The best order of 6 unequal ions in a linear harmonic trap

6 classical particles move on the x axis: 4 of kind A (charge q = 2, trap energy x²), 1 of kind B (charge q = 3, trap energy 1.5x² − 0.3x) and 1 of kind C (charge q = 3, trap energy 1.5x² − 1.5x). A pair at distance r adds qq′/r. Find the order in the ground state, and enclose its energy E₀.

Bounds, including the cost of other orders, are rounded outwards (lower ones down, upper ones up), and the closest rival's energy down and its slack up. Percentages come from the printed bounds.

In a fixed order each pair energy is convex in x′ − x, so it lies above its tangent at trial positions, a constant force qq′/r². The particles then decouple. With G the net force on one from the others and the linear term, minimizing kx²/2 − Gx, where k = q, gives E ≥ E_trial − Σ (kx − G)²/(2k) for that whole order. Take AAAABC at −2.74, −1.66, −0.73, 0.17, 1.24, 2.66. For each later particle, a row gives the distance, the pair energy and the force on that particle.
A₁ | 1.08, 3.7037, 3.4294 | 2.01, 1.99005, 0.9901 | 2.91, 1.37457, 0.4724 | 3.98, 1.50754, 0.3788 | 5.4, 1.11111, 0.2058
A₂ | 0.93, 4.30108, 4.6248 | 1.83, 2.18579, 1.1944 | 2.9, 2.06897, 0.7134 | 4.32, 1.38889, 0.3215
A₃ | 0.9, 4.44444, 4.9383 | 1.97, 3.04569, 1.546 | 3.39, 1.76991, 0.5221
A₄ | 1.07, 5.60748, 5.2406 | 2.49, 2.40964, 0.9677
B₅ | 1.42, 6.33803, 4.4634
particle | G | kx | slack
A₁ | −5.4765 | −5.48 | 3.1×10⁻⁶
A₂ | −3.4247 | −3.32 | 0.0027
A₃ | −1.3915 | −1.46 | 0.0012
A₄ | 0.3968 | 0.34 | 0.00081
B₅ | 3.7154 | 3.72 | 3.5×10⁻⁶
C₆ | 7.9805 | 7.98 | 4.2×10⁻⁸
The rows' pair energies sum to 9.68697 + 9.94473 + 9.26004 + 8.01712 + 6.33803, and the trap adds 19.38280. The minimum for AAAABC is therefore in [62.6249, 62.6297].

trial for AAAABC | lower | upper | gap/E₀
equal spacing 1.1 from −2.95, matched to the equilibrium | 55.6 | 63.8 | 13%
equilibrium rounded to 0.1 | 61.4 | 62.8 | 2.2%
equilibrium rounded to 0.01 | 62.6249 | 62.6297 | 0.0077%
equilibrium rounded to 0.001 | 62.629171 | 62.629260 | 0.00014%

The closest rival, AAABAC, taken at −2.73, −1.65, −0.7, 0.35, 1.43, 2.68, has the unbalanced forces −0.009, 0.056, −0.046, 0.023, −0.022, 0.008, so it can't go below its energy less its slack, 62.7159 − 0.0016 = 62.7143. Certifying all 30 orders at their equilibria, in interval arithmetic, took 0.04 s. The table has the lowest 14 and the highest two.
rank | order | spacings | E, at least
1 | AAAABC | 1.08, 0.94, 0.90, 1.07, 1.42 | 62.629251
2 | AAABAC | 1.08, 0.95, 1.05, 1.08, 1.25 | 62.7158
3 | AABAAC | 1.09, 1.10, 1.03, 0.93, 1.24 | 62.984
4 | ABAAAC | 1.26, 1.05, 0.89, 0.93, 1.24 | 63.435
5 | AAABCA | 1.09, 0.95, 1.06, 1.27, 1.21 | 63.81
6 | AABACA | 1.10, 1.11, 1.05, 1.11, 1.20 | 64.04
7 | BAAAAC | 1.14, 0.90, 0.88, 0.92, 1.23 | 64.16
8 | AAAACB | 1.08, 0.94, 0.91, 1.09, 1.30 | 64.26
9 | ABAACA | 1.27, 1.06, 0.90, 1.10, 1.20 | 64.48
10 | BAAACA | 1.15, 0.91, 0.90, 1.10, 1.20 | 65.21
11 | AABCAA | 1.10, 1.12, 1.22, 1.05, 1.06 | 65.22
12 | AAACBA | 1.09, 0.96, 1.08, 1.18, 1.23 | 65.28
13 | AAACAB | 1.09, 0.95, 1.07, 1.02, 1.16 | 65.42
14 | ABACAA | 1.27, 1.07, 1.07, 1.04, 1.06 | 65.63
29 | CABAAA | 1.09, 1.03, 1.00, 0.92, 1.06 | 70.22
30 | CBAAAA | 1.25, 1.00, 0.87, 0.91, 1.06 | 70.58
The first equilibrium's energy is at most 62.629252. So 62.629251 ≤ E₀ ≤ 62.629252, and the ground state is AAAABC. Any other order costs at least 0.086 more, about 0.14% of E₀.